Is there a gap in a qutrit chain with the moves 01 ↔ 10 and 11 ↔ 20?

Each site of an infinite chain has the states |0⟩, |1⟩, |2⟩, and H = Σhᵢ, where hᵢ acts on 2 consecutive sites as P₁ + P₂, with orthogonal projectors on
P₁: |01⟩ − 2|10⟩
P₂: 2|11⟩ − |20⟩
Bound Δ, the infimum of the positive spectrum over all finite defects and domain walls between zero-energy states.

All bounds are rounded outwards (lower ones down, upper ones up). The percentage width comes from the printed bounds.

The moves conserve the count N(1) + 2N(2). Up to period 3, the repeating patterns on which no term acts are 0, 2, 12 and 122.

Upper bounds. H maps a finite defect in such patterns only to other shapes and positions of it, and any positive level among these is at least Δ (z is the Bloch phase per step, tried at ±1). A search of hundreds of defects for low levels gave these examples:
- …000 1 000… only hops, in steps of 1. On it 5H = 5 − 2z − 2z⁻¹. At z = 1 this is 1/5.
- …222 01 222…, …222 10 222…, …222 111 222… and …222 120 222… form a closed class, which stays in place. On it 5H = [[2,−2,−2,0], [−2,4,0,0], [−2,0,8,−2], [0,0,−2,1]]. Here there is 1 zero mode, and the next level is (5 − √17)/5 ≤ 0.1754.
- …222 001 222… belongs to a closed class of 21 shapes, which stays in place. Here there is 1 zero mode, and the next level is at most 0.05603.
- …2121 00 222… reaches 127 shapes. Keeping 3, 10, 40, 127 of them, always adding the narrowest neighbour (widths up to 3, 4, 6, 7), and minimizing ⟨H²⟩/⟨H⟩, which ignores zero modes, gives Δ ≤ 0.681, 0.161, 0.0537, 0.0470.

On 3 sites, h₁+h₂ splits the strings on which it acts into connected classes:
001 010 100: [[1,−2,0], [−2,5,−2], [0,−2,4]]/5, eigenvalues 0, 3/5, 7/5
011 020 101 110 200: [[5,−2,−2,0,0], [−2,1,0,0,0], [−2,0,5,−2,0], [0,0,−2,8,−2], [0,0,0,−2,1]]/5, characteristic polynomial x(625x⁴ − 2500x³ + 3150x² − 1300x + 89), eigenvalues 0, 0.0847, 0.650, 1.35, 1.92
012 102 (and 2 more with this spectrum): [[1,−2], [−2,4]]/5, eigenvalues 0, 1
111 120 201 210: [[8,−2,−2,0], [−2,1,0,0], [−2,0,2,−2], [0,0,−2,4]]/5, characteristic polynomial x(x − 1)(25x² − 50x + 8), eigenvalues 0, (5 − √17)/5, 1, (5 + √17)/5

Lower bounds. Let εₘ be the least nonzero level of m consecutive terms with open ends. Terms more than 1 apart commute, so their products are ≥ 0, and ‖h‖ ≤ 1. Squaring the block and adding its translates, as Knabe did, then gives Δ ≥ (mεₘ − 1)/(m − 1), which no length below makes positive. More flexibly, a semidefinite program makes Σᵢⱼhᵢhⱼ/(m − |i − j|) − γΣhᵢ/m + Y⊗1 − 1⊗Y ≥ 0 on the block, where Y acts on the excited states of m − 1 terms, within each class of strings that they connect. Over all translates Y cancels and only distant products are missing, so H² ≥ γH and Δ ≥ γ.
m | largest matrix | εₘ ≥ | in the class of | unknowns in Y | γ | seconds
2 | 5 | 0.0847 | 011 | 2 | fails (≈ −0.67) | 0.01
3 | 12 | 0.0574 | 0111 | 22 | fails (≈ −0.078) | 0.02
4 | 30 | 0.0550 | 01111 | 177 | 0.0250 | 0.2
5 | 76 | 0.0475 | 011111 | 1316 | 0.0339 | 1
6 | 196 | 0.0458 | 0111111 | – | not run | 0.1

What mattered at m = 5. Each version of that inequality is limited by a worst block state (uncertified), whose products at distance 0, 1, … add up to about the best γ, in units of its energy. With Y = 0 it has <1, 23, 36, 27, 14% of its energy on successive terms, whereas Y forces equal shares.
version | % of its energy in the leading parts of h | products by distance | γ
Y = 0 | P₁: 64, P₂: 36 | 1.000, −1.218, 0.058, 0.002, ≈0 | none
no products beyond distance 1 | P₂: 52, P₁: 48 | 1.000, −1.253 | none
full | P₁: 64, P₂: 36 | 1.0000, −1.1059, 0.1361, 0.0034, 0.0004 | 0.0339

So 0.0339 ≤ Δ ≤ 0.0470, a width of 28% of the upper bound.